Building a superpotential for the Debye-screened Cornell potential for bottom–charm mesons, one function at a time

In the continuum in three dimensions, H = −0.4∇² + V(r), in GeV and GeV⁻¹, for a reduced mass of 1.25, with V(r) = −0.5e^(−0.4r)/r + 0.5(1 − e^(−0.4r)). Bound the lowest level E with ℓ = 0 and with ℓ = 1 by factorizing H. Errors are relative to the binding energy below V(∞) = 0.5.

Bounds are rounded outwards (lower ones down, upper ones up). Errors come from the printed numbers, unless stated otherwise.

For ℓ = 0 and any φ(r), let A = d/dr − 1/r + φ. On reduced radial functions H = 0.4A†A + L, where L = V + 0.4(φ′ + 2φ/r − φ²), so E ≥ inf L (Barta), as A†A ≥ 0. If the solution of Au = 0 has a finite norm and energy, it gives the upper bound ⟨L⟩. Maximizing inf L is a convex problem. Of 27 candidate terms, each step adds the one that does best and can be rounded and proved in interval arithmetic, with near ties going to the shorter formula. A few of the others, picked by rank, are compared with it, using unrounded and uncertified optima. The tables give each step's bounds, L at a few radii, and the time to round and prove the lower bound. Errors are measured from the middle of the node count's interval.

1. Alone, a constant leaves an error of 13%. Using 1/(5 + r) instead would make it 2.6 times as large, and using e^(−0.2r) instead would make it 2.9 times as large. With φ = 0.8, L = 0.64/r + 0.244 − 0.5e^(−0.4r)/r − 0.5e^(−0.4r) ≥ 0.21, tightest at r ≈ 1.2. Here u = r exp(−0.8r).
2. Adding r e^(−0.2r) removes 95% of the error. That gain would be 92% as large with r e^(−0.04r²), 57% with r/√(1 + r²) and under 1% with 1/r. With φ = 0.643 + 0.136r e^(−0.2r), L = 0.5144/r + 0.3346204 + 0.1632e^(−0.2r) − 0.0808384r e^(−0.2r) − 0.5e^(−0.4r)/r − 0.5e^(−0.4r) − 0.0073984r²e^(−0.4r) ≥ 0.2411, tightest at r ≈ 0.91 and 3.8. Here u = r exp(−0.643r + 3.4e^(−0.2r) + 0.68r e^(−0.2r)).
3. Adding r/(25 + r²) removes 95% of the error. That gain would be 95% as large with e^(−r), 70% with 1/(1 + r) and under 1% with 1/r. With φ = 0.626 + 0.2144r e^(−0.2r) − 1.3027r/(25 + r²), L = 0.5008/r + 0.3432496 + 0.25728e^(−0.2r) − 0.12452352r e^(−0.2r) − 0.5e^(−0.4r)/r − 0.5e^(−0.4r) − 0.018386944r²e^(−0.4r) − 1.56324/(25 + r²) + 0.65239216r/(25 + r²) + 0.223439104r²e^(−0.2r)/(25 + r²) + 0.363349084r²/(25 + r²)² ≥ 0.242597, tightest at r ≈ 0.54 and 1.8.

A validated node count gives 0.24268301 < E < 0.24268302.
step | lower | error | upper | error | L(0.2) | L(0.84) | L(1.6) | L(2.8) | L(5) | time
1 | 0.21 | 13% | 0.2441 | 0.55% | 0.675 | 0.223 | 0.216 | 0.251 | 0.291 | 10 ms
2 | 0.2411 | 0.62% | 0.2426879 | 0.0019% | 0.2783 | 0.2411 | 0.2423 | 0.2419 | 0.2426 | 40 ms
3 | 0.242597 | 0.033% | 0.2426843 | 0.00050% | 0.243633 | 0.242633 | 0.242601 | 0.242601 | 0.24431 | 0.1 s

Refitting without one term multiplies the final unrounded error by ∞ (a constant), 50 (r e^(−0.2r)) and 18 (r/(25 + r²)). At step 3 the dual optimum (uncertified), the lowest-energy distribution that these terms can't rule out, puts probabilities 0.2245, 0.5725 and 0.2030 at r ≈ 0.545, 1.79 and 3.08. Its ⟨r⟩ ≈ 1.77 and ⟨V⟩ ≈ −0.0131 compare with the true 1.81 and −0.0134.

For ℓ = 1, L = V + 0.4(φ′ + 4φ/r − φ²).

1. Alone, 1/(20 + r) leaves an error of 47%. Using e^(−0.05r) instead would make it 1.1 times as large, and using 1/√r instead would make it 3.3 times as large. With φ = 13/(20 + r), L = 0.5 − 0.5e^(−0.4r)/r − 0.5e^(−0.4r) + 20.8/(r(20 + r)) − 72.8/(20 + r)² ≥ 0.4623, tightest at r ≈ 3.3. Here u = r² (20 + r)⁻¹³.
2. Adding e^(−0.5r) removes 97% of the error. That gain would be 92% as large with r e^(−0.2r). With φ = 13.75/(20 + r) − 0.373e^(−0.5r), L = 0.5 − 0.5e^(−0.4r)/r − 0.5e^(−0.4r) + 22/(r(20 + r)) − 0.5968e^(−0.5r)/r + 0.0746e^(−0.5r) − 81.125/(20 + r)² + 4.103e^(−0.5r)/(20 + r) − 0.0556516e^(−r) ≥ 0.47397, tightest at r ≈ 2.9 and 12. Here u = r² (20 + r)^(−13.75) exp(−0.746e^(−0.5r)).
3. Adding r e^(−0.2r) removes 71% of the error. That gain would be 97% as large with r/√(4 + r²). With φ = 13.3/(20 + r) − 0.351e^(−0.5r) + 0.00947r e^(−0.2r), φ′ = −13.3/(20 + r)² + 0.1755e^(−0.5r) + 0.001894(5 − r)e^(−0.2r) and L ≥ 0.474195, tightest at r ≈ 4.0 and 9.4.

A validated node count gives 0.474288212 < E < 0.474288213.
step | lower | error | upper | error | L(1) | L(2.7) | L(4.6) | L(7.3) | L(10) | time
1 | 0.4623 | 47% | 0.4754 | 4.3% | 0.6551 | 0.4654 | 0.4668 | 0.4760 | 0.4784 | 20 ms
2 | 0.47397 | 1.2% | 0.47428864 | 0.0017% | 0.47464 | 0.47398 | 0.47432 | 0.47456 | 0.47414 | 90 ms
3 | 0.474195 | 0.36% | 0.47428889 | 0.0026% | 0.474447 | 0.474351 | 0.474211 | 0.474261 | 0.474213 | 0.1 s

At step 3 the dual optimum (uncertified), the lowest-energy distribution that these terms can't rule out, puts probabilities 0.018, 0.921 and 0.061 at r ≈ 0.630, 4.05 and 9.46. Its ⟨r⟩ ≈ 4.32 and ⟨V⟩ ≈ 0.368 compare with the true 5.01 and 0.372.

These factorizations alone put the excitation energy between 0.23151 and 0.23170.